Local energies of the XX ladder

Each cell n ∈ ℤ has two spins ½, with Pauli matrices (Xₙ, Yₙ, Zₙ) and (X′ₙ, Y′ₙ, Z′ₙ), and

H = Σₙ [XₙXₙ₊₁ + YₙYₙ₊₁ + X′ₙX′ₙ₊₁ + Y′ₙY′ₙ₊₁ + 0.5 (XₙX′ₙ + YₙY′ₙ)].

Bound the ground-state energy per cell, e, by Barta's inequality with Jastrow functions.

Bounds are rounded outwards (lower ones down, upper ones and ⟨H⟩ up). Gaps come from the printed bounds.

Turning sites 1, 2′, 3, 4′, … by π about z leaves no positive off-diagonal element. The ground state is then nonnegative, so for any ψ > 0, e is an average of the local energy Hψ/ψ per cell over configurations, and at least its minimum. A pattern lists the sites in the order 1, 1′, 2, … and repeats.

For ψ = 1 the local energy is 0 on ↑↑, −1 on ↑↓, −2.5 on ↑↑↑↓, −4 on ↑↑↓↓, −5 on ↑↓↓↑ and −11/3 on ↑↓↑↓↓↑, and a search of all patterns finds nothing lower than −5.

For ψ = Πₙ u^((1/2) ZₙZ′ₙ) v^((1/2) Z′ₙZₙ₊₁), lowering Zₙ and raising Zₙ₊₁ multiplies ψ by u^(−Z′ₙ + Z′ₙ₊₁) v^(−Z′ₙ₋₁ + Z′ₙ); lowering Z′ₙ and raising Z′ₙ₊₁, by u^(−Zₙ + Zₙ₊₁) v^(−Zₙ₊₁ + Zₙ₊₂); lowering Zₙ and raising Z′ₙ, by v^(−Z′ₙ₋₁ + Zₙ₊₁) (with the values before the move).

pattern | local energy | at u = 15/13, v = 6/5
↑↑ | 0 | 0.0000
↑↓ | −v² | −1.4400
↑↑↑↓ | −2.5 | −2.5000
↑↑↓↓ | −4u⁻²v² | −4.3264
↑↓↓↑ | −v⁻² − 4u²v⁻² | −4.3927
↑↑↓↑↑↓ | −2/3 − (4/3)(v² + u²) | −4.3618

Each piece of the local energy depends on at most five consecutive spins, so a configuration is a path through overlapping words, and the lowest is a cycle. The table shows a few, including the lowest from a search of them all, the pattern ↑↓↓↑, so e ≥ −4.3927.

A matrix-product state of bond dimension 32 gives e ≤ −2.928. Each row below optimizes one factor for every product of z components of its type and of even degree. Distances count places in the order above. The factors printed above were simplified, so a row of the same type can do better. A gap is the distance to −2.928 as a fraction of |e| ≈ 2.928.

products | factors | e ≥ | gap | some lowest patterns | ⟨H⟩ in ψ | time
pairs, distance ≤ 1 | 2 | −4.361 | 49% | ↑↑↓↓, ↑↓↓↑, ↑↑↓↑↑↓ | −2.311 | 0.01 s
pairs, distance ≤ 2 | 4 | −3.311 | 13% | ↑↑↓↓, ↑↓↓↑, ↑↑↑↓↓↓↓↑ | −2.742 | 0.01 s
pairs, distance ≤ 3 | 6 | −3.259 | 11% | ↑↑↓↓, ↑↓↓↑, ↑↑↑↑↓↓↓↓ | −2.755 | 0.03 s
pairs, distance ≤ 4 | 8 | −3.186 | 8.8% | ↑↑↓↓, ↑↓↓↑, ↑↑↑↑↓↓↓↓ | −2.809 | 0.03 s
pairs, distance ≤ 5 | 10 | −3.173 | 8.4% | ↓↑, ↑↑↓↓, ↑↓↓↑ | −2.777 | 0.2 s
pairs, distance ≤ 6 | 12 | −3.088 | 5.5% | ↑↓, ↓↑, ↑↑↓↓ | not computed | 0.7 s
degree ≤ 4, distance ≤ 3 | 8 | −3.248 | 11% | ↑↑↓↓, ↑↓↓↑, ↑↑↓↑↓↓ | −2.758 | 0.05 s
degree ≤ 4, distance ≤ 4 | 16 | −3.156 | 7.8% | ↑↑↓↓, ↑↓↓↑, ↑↑↑↑↓↓↓↓ | −2.849 | 0.09 s

So local energies and that state give −3.088 ≤ e ≤ −2.928. The lower bound comes from the optimized factors of the row “pairs, distance ≤ 6”, by a separate certificate that is not printed. For comparison, locally translation-invariant density matrices on eight spins give e ≥ −3.094 (0.9 s).